Bose–Bose mixture on the stacked triangular lattice at filling 1/2 + 1/2

Each site of the infinite stacked triangular lattice (triangular layers directly above one another) holds any number of bosons a and b, with n = n_a + n_b. A site has 6 in-plane bonds and 2 interlayer bonds.
H = −Σ_in-plane K_ij − ½ Σ_interlayer K_ij + Σ u_i, with K_ij = a_i†a_j + b_i†b_j + h.c. and u = 20n_a(n_a − 1) + 20n_b(n_b − 1) + 10n_a n_b.
Bound e, the lowest energy per site at mean density ⟨n_a⟩ = 1/2 and ⟨n_b⟩ = 1/2.

Bounds and percentage ranges are rounded outwards (lower ends down, upper ends up). Gaps and other percentages come from the printed numbers.

Anderson's bound writes H as a sum of overlapping cluster Hamiltonians h, each at least its lowest level. Single bonds need no chemical potential here. Each h conserves N = Σ n, so small N can be diagonalized (levels at or near the minimum are rounded down, to certified floors). For the tail of large N, h is bounded by a sum of one-site floors, since ±K_ij ≤ n_i + n_j, and minimizing over the composition gives u ≥ (25/2)n² − 20n.
An in-plane bond has h = −K₁₂ + (1/7)(u₁ + u₂). On |a, b⟩, |ab, 0⟩ (symmetrized) it is [0, −2; −2, 10/7]. For N = 0…3 the lowest levels, with their (N_a, N_b), are 0, −1 (1, 0), −1.4095 (1, 1), −0.225 (2, 1). For whole n the floor is (25/14)n² − (27/7)n ≥ 2n − 32/7 on each end, so h ≥ 2N − 64/7, which is at least −1.1429 from N = 4 on.
An interlayer bond has 1/2 times the h of an in-plane bond.
So e ≥ 3 × (−1.4095) − 0.7048 ≥ −4.934.

Trial states bound e from above. The best Gutzwiller product of one-site states that was found has probabilities P(0), P(1), … ≈ 0.179, 0.645, 0.172, 0.004, <0.001, … with |⟨a⟩| = 0.56 and |⟨b⟩| = 0.56. From its unrounded amplitudes, on-site energy 2.3302 and hopping −4.388 give e ≤ −2.057. Products of clusters of 2 sites, holding 1/6 of the in-plane bonds, give −2.079. Those of 3 sites, holding 1/3 of the in-plane bonds, give −2.104.

In the table, a cluster's bonds first have equal weights within a class, each with its share of its ends. Then each u, n_a, n_b and bond gets its own weight. The chemical potential is optimized for every entry. Sectors up to the listed N (lower for a row's smaller clusters) are certified one by one, on symmetric states, which hold the lowest level by Perron–Frobenius. Gaps from the reweighted bounds to −2.104 are relative to T = 4.42, the size of the hopping energy in the cluster product.
clusters | sites | N ≤ | states in the largest sector | e ≥ (equal) | e ≥ (reweighted) | gap | seconds
bonds | 2, 2 | 18 | 50 | −4.934 | −4.934 | 64% | 3
pairs of adjacent bonds of one class | 3, 3 | 7 | 78 | −3.630 | −3.597 | 34% | 0.9
triangles + interlayer bonds | 3, 2 | 7 | 28 | −3.703 | −3.696 | 36% | 0.4
two triangles on one bond + interlayer bonds | 4, 2 | 8 | 349 | −3.524 | −3.486 | 31% | 2

Once averaged over the lattice's symmetries, a state has the same ⟨n⟩, ⟨u⟩ and ⟨K⟩ throughout each class, and reweighting exploits that. The optimum of the equally weighted two triangles on one bond + interlayer bonds has these uncertified averages:
part | averages | its best share of the class's u or K
α: 2 sites of degree 2 | ⟨n⟩ = 1.00, ⟨u⟩ = 1.99 | 0.26
β: 2 sites of degree 3 | ⟨n⟩ = 1.00, ⟨u⟩ = 2.17 | 0.66
4 in-plane bonds α–β | ⟨K⟩ = 1.55 | 0.68
1 in-plane bond β–β | ⟨K⟩ = 1.48 | 0.32
γ: 2 sites of degree 1 | ⟨n⟩ = 1.00, ⟨u⟩ = 1.66 | 0.08
1 interlayer bond γ–γ | ⟨K⟩ = 1.88 | 1.00
After reweighting, ⟨u⟩ = 2.00 on sites, ⟨K⟩ = 1.50 on in-plane bonds and ⟨K⟩ = 1.96 on interlayer bonds. Leaving the weights of n, of u or of the bonds unoptimized gives −3.493, −3.518 or −3.507. With all weights free, also making equivalent sites agree on every P(n) up to n = 4 gives −3.441. Thus −3.441 ≤ e ≤ −2.104, and the Gutzwiller bound is too high by 1.0% to 32% of T.

With the hopping scaled by s, using reweighted two triangles on one bond + interlayer bonds:
s | e ≥ | Gutzwiller e ≤
1/4 | −0.247 | 0.000
1/2 | −1.027 | −0.239
3/4 | −2.169 | −1.035
5/4 | −4.894 | −3.212
3/2 | −6.355 | −4.460
2 | −9.398 | −7.161
As e is concave in s, the true hopping energy at s = 1 is at least (−9.398 + 2.104)/1 = −7.294 and at most (−2.104 + 0.247)/0.75 = −2.476.